The one-dimensional soft-Coulomb model of H₄⁺

Three electrons on a continuous line repel by w(r) = 1/√(r² + 1), in atomic units. Fixed nuclei of charges 1, 1, 1 and 1 at x = −4.75, −1.75, 2.25 and 4.75 attract each with v(x) = −1/√((x + 4.75)² + 1) − 1/√((x + 1.75)² + 1) − 1/√((x − 2.25)² + 1) − 1/√((x − 4.75)² + 1). E is the lowest doublet, and E′ the second doublet. Nuclear repulsion is not included.

Bounds, including those on v and orbital energies, are rounded outwards (lower ones down, upper ones up). Gaps come from the printed numbers.

Cutting the line at ±13 with Neumann conditions can only lower E, and v ≥ −0.337 outside. With one, two or three electrons out there, their repulsion dropped and the rest bounded as below, the energy is at least −2.781 − 0.337 = −3.118, −1.528 − 2 × 0.337 = −2.202 or −3 × 0.337 = −1.011. So a lower bound for |x| < 13 holds on the whole line, up to −3.118.

At the nuclei, v(−4.75) = −1 − 1/√10 − 1/√50 − 1/√91.25 = −1.562, v(−1.75) = −1/√10 − 1 − 1/√17 − 1/√43.25 = −1.711, v(2.25) = −1/√50 − 1/√17 − 1 − 1/√7.25 = −1.755 and v(4.75) = −1/√91.25 − 1/√43.25 − 1/√7.25 − 1 = −1.628. Inside the cuts, orbitals 1 to 4 have energies of at least −1.528, −1.445, −1.238, −1.127. Dropping w gives E ≥ −2 × 1.528 − 1.445 = −4.501.

A preliminary trial state gives E ≤ −3.58. Bazley's inequality w ≥ P[P(w + c)⁻¹P]⁻¹P − c holds for any projection P and shift c > 0. If P keeps the orbital products with energy under the cutoff −3.58 + 3c, all others stay at or above −3.58, and a finite matrix gives the bound. Projected singly, the pairs in the orbitals (1,1,2), even or odd under exchange, would trade means for harmonic means:
pair | number | ⟨w⟩ | 1/⟨1/(w + 0.05)⟩ − 0.05
(1,1) even | 1 | 0.553 | 0.421
(1,2) odd | 1.5 | 0.313 − 0.098 ≈ 0.215 | 0.191
(1,2) even | 0.5 | 0.313 + 0.098 ≈ 0.411 | 0.282
First order is about −4.501 + 0.553 + 1.5 × 0.215 + 0.5 × 0.411 ≈ −3.420. The cutoff −3.43 keeps 38 doublets and gives −3.587. The best trial state's main configurations in the first eight orbitals have these uncertified weights.
orbitals | energy | in that matrix's lowest state | in the best trial state
(1,1,2) | −2 × 1.528 − 1.445 = −4.501 | 0.6335 | 0.6105
(1,1,3) | −2 × 1.528 − 1.238 = −4.294 | 0.0873 | 0.0846
(1,1,4) | −2 × 1.528 − 1.127 = −4.183 | 0.0718 | 0.0720
(1,2,2) | −1.528 − 2 × 1.445 = −4.418 | 0.0322 | 0.0388
(1,2,4) | −1.528 − 1.445 − 1.127 = −4.100 | 0.0305 | 0.0314
(1,2,3) | −1.528 − 1.445 − 1.238 = −4.211 | 0.0293 | 0.0291
(2,2,3) | −2 × 1.445 − 1.238 = −4.128 | 0.0239 | 0.0256
all others | – | 0.0915 | 0.1080

Rayleigh–Ritz with walls at ±13 gives upper bounds, and gaps are relative to w's effect, 0.919.
c | cutoff | Neumann states | lower | upper | gap | time
0.05 | −3.43 | 38 | −3.5865 | −3.5795 | 0.76% | 30 ms
0.2 | −2.98 | 103 | −3.5837 | −3.5811 | 0.28% | 60 ms
0.5 | −2.08 | 346 | −3.58249 | −3.58179 | 0.076% | 0.16 s
1 | −0.58 | 1175 | −3.58213 | −3.58196 | 0.018% | 1.4 s
So −3.58213 ≤ E ≤ −3.58196. Removing electrons in turn (the least spin is lowest, by Lieb–Mattis) leaves H₄²⁺ in [−2.78095, −2.78094], costing 0.80101 to 0.80119, then H₄³⁺ in [−1.52747, −1.52746], costing 1.25347 to 1.25349.

The same method encloses the other state.
state | bound without w (inside the cuts) | main orbitals and weight | lower | upper | minus E
second doublet | −4.418 | (1,2,2), 54% | −3.54379 | −3.54363 | [0.03817, 0.03850]

Moving the four nuclei gives:
spacings | nuclear repulsion | that plus E | E′ − E
2, 3, 1.5 | 1.8832 | [−2.32944, −2.32845] | [0.09679, 0.09888]
2.5, 3.5, 2 | 1.5606 | [−2.30588, −2.30526] | [0.06179, 0.06305]
3, 4, 2.5 | 1.328317 | [−2.25382, −2.25364] | [0.03817, 0.03850]
3.5, 4.5, 3 | 1.1546 | [−2.19825, −2.19788] | [0.02146, 0.02222]
4.5, 5.5, 4 | 0.9138 | [−2.11165, −2.11156] | [0.00545, 0.00586]
The total rises at each step outwards.